The lowest ³P° level of Li⁺, with all forces screened at κ = 0.3

Two electrons move in continuous space around a fixed nucleus of charge 3. In atomic units,
H = p₁²/2 + p₂²/2 − 3exp(−0.3r₁)/r₁ − 3exp(−0.3r₂)/r₂ + exp(−0.3r₁₂)/r₁₂.
The ³P° sector has L = 1, odd parity and antisymmetry in the positions of 1 and 2. Its continuum starts at E∞, the screened 1s energy of Li²⁺. Enclose its lowest level E₁, relative to the binding energy B₁ = E∞ − E₁, taking the bound on E₂ from a homotopy.

Bounds and the final range are rounded outwards (lower ends down, upper ends up), but Ritz values along the path to the nearest. Gaps, shortfalls and margins come from the printed numbers, unless stated otherwise.

The start. Dropping exp(−0.3r₁₂)/r₁₂ leaves H(0), two electrons in −3exp(−0.3r)/r. Counting nodes in interval arithmetic gives −3.6635223 ≤ E∞ ≤ −3.6635222. Every other orbital lies above −0.45, and twice that exceeds E∞, so below E∞ one electron stays in 1s. Screening raises a level by between 0 and 0.9:
orbital | Coulomb | screened ≥ | Coulomb + 0.9
2p | −1.1250000 | −0.4188108 | −0.2250000
3p | −0.5000000 | −0.0143072 | 0.4000000
There is no 4p level below −0.003.
Adding E∞, the lowest ³P° levels of H(0) are at least −4.08234 (1s2p), −3.67783 (1s3p) and −3.66653 (all the rest).

The homotopy. H(t) = H(0) + t exp(−0.3r₁₂)/r₁₂ increases with t, so a lower bound on a level holds for all later t. Each step picks a t at which level j is still under the known bound ρ on level j + 1, and bounds level j by Temple's inequality, Eⱼ ≥ ⟨H⟩ − σ²/(ρ − ⟨H⟩), for a function of 120 terms with variance σ². It starts from H(0)'s level 3, and rounds each bound down:
t | known | ⟨H(t)⟩ | σ² | new
0.225 | E₃ ≥ −3.66653 | −3.667589 | 1.092e-6 | E₂ ≥ −3.66863
So the index falls from 3 to 2.

The lowest Ritz values along the path, in the homotopy's space of 120 terms, with – for those above E∞:
t | E₁ | E₂
0 | −4.08233 | −3.67782
0.25 | −3.98689 | −3.66673
0.5 | −3.90134 | –
0.75 | −3.82651 | –
1 | −3.76345 | –

Temple and Lehmann. Take the bound on E₂ as ρ = −3.66863. No level lies between E₁ and ρ, so (H − E₁)(H + 3.66863) ≥ 0. Any ψ with ⟨H⟩ < −3.66863 and variance σ² then gives E₁ ≥ ⟨H⟩ − σ²/(−3.66863 − ⟨H⟩). Temple's bound uses the lowest Rayleigh–Ritz function, and Lehmann's the function that maximizes the right-hand side, among
ψ = [w₂P(Ω) + w₁P(Ω − 2)] exp(−3r₁ − 1.3r₂) + w₂P(Ω − 2) exp(−4.5r₁ − 4.5r₂) − (1 ↔ 2),
where wⱼ = xⱼ + iyⱼ, and each P(n) is any polynomial of degree n in r₁, r₂, r₁₂ (absent for n < 0). The table gives the Ritz upper bound, that function's variance, the two lower bounds, and the gap from Lehmann to Ritz.
Ω | terms | Ritz | σ² | Temple | Lehmann | gap/B₁ | seconds
0 | 1 | −3.702 | 0.0720 | −5.9 | −5.9 | 22 | 0.04
1 | 4 | −3.747 | 0.0287 | −4.12 | −4.01 | 2.6 | 0.07
2 | 12 | −3.761 | 0.00662 | −3.833 | −3.779 | 0.18 | 0.3
3 | 28 | −3.7629 | 0.00235 | −3.788 | −3.7665 | 0.036 | 0.5
4 | 55 | −3.76337 | 5.08e-4 | −3.7688 | −3.76390 | 0.0053 | 0.9
5 | 96 | −3.763438 | 1.09e-4 | −3.7646 | −3.763521 | 8.3e-4 | 2
6 | 154 | −3.763449 | 2.15e-5 | −3.76368 | −3.763461 | 1.2e-4 | 5
At Ω = 2, by the unrounded values, Lehmann gives up about 0.0012 in ⟨H⟩ to cut σ² from 0.00662 to 0.00169. Interval arithmetic certifies −3.763461 ≤ E₁ ≤ −3.763449, and the upper bound gives the scale B₁ ≈ 0.09993.

A certificate of 8 terms:
ψ = (1 + 0.15r₁₂ + 0.056r₂² − 0.068r₁r₂ + 0.069r₁r₁₂ − 0.024r₁₂² + 0.027r₂³ + 0.016r₁²r₂) w₂ exp(−3r₁ − 1.3r₂) − (1 ↔ 2)
has ⟨H⟩ ≈ −3.7623 and σ² ≈ 0.00163. Subtracting 0.00163/0.09367 gives E₁ ≥ −3.780, which is 0.17 B₁ short of the upper bound. Refitting without each term in turn, with unrounded coefficients, multiplies the shortfall by 63, 4.6, 1.4, 1.9, 1.9, 2.5, 2.0, 1.4.

What mattered for E₁. With the space at Ω = 5 restricted in one way at a time, the unrounded bounds lie this far from the unrounded Ritz value at Ω = 6, in units of B₁:
restriction | terms | Ritz above | Lehmann below
full space | 96 | 1.1e-4 | 7.2e-4
without exp(−4.5r₁ − 4.5r₂) | 76 | 2.5e-4 | 0.0030
no r₁₂ in P | 41 | 0.0086 | 0.70
even powers of r₁₂ in P | 60 | 8.8e-4 | 0.22
P linear in r₁₂ | 68 | 2.3e-4 | 0.025
P quadratic in r₁₂ | 84 | 1.1e-4 | 0.0017
only the factor w₂ | 76 | 1.3e-4 | 0.0013

What the starting level buys:
start at t = 0 | steps in t | E₂ ≥ | margin over E₁'s upper bound, in B₁
E₂ ≥ −3.67783 | none | −3.67783 | 0.86
E₃ ≥ −3.66653 | 0.225 | −3.66863 | 0.95

What follows. One unit of energy is about 27.211 eV, and the approximate values come from the lower ends. The last 2 columns show how far each lower bound falls short of the best upper one, divided by that level's scale.
k | Bₖ | ≈ Bₖ in eV | H(0) | Lehmann
1 | 0.099926 to 0.099939 | 2.72 | 3.2 | 1.2e-4
Any second ³P° level is bound by at most 0.0052.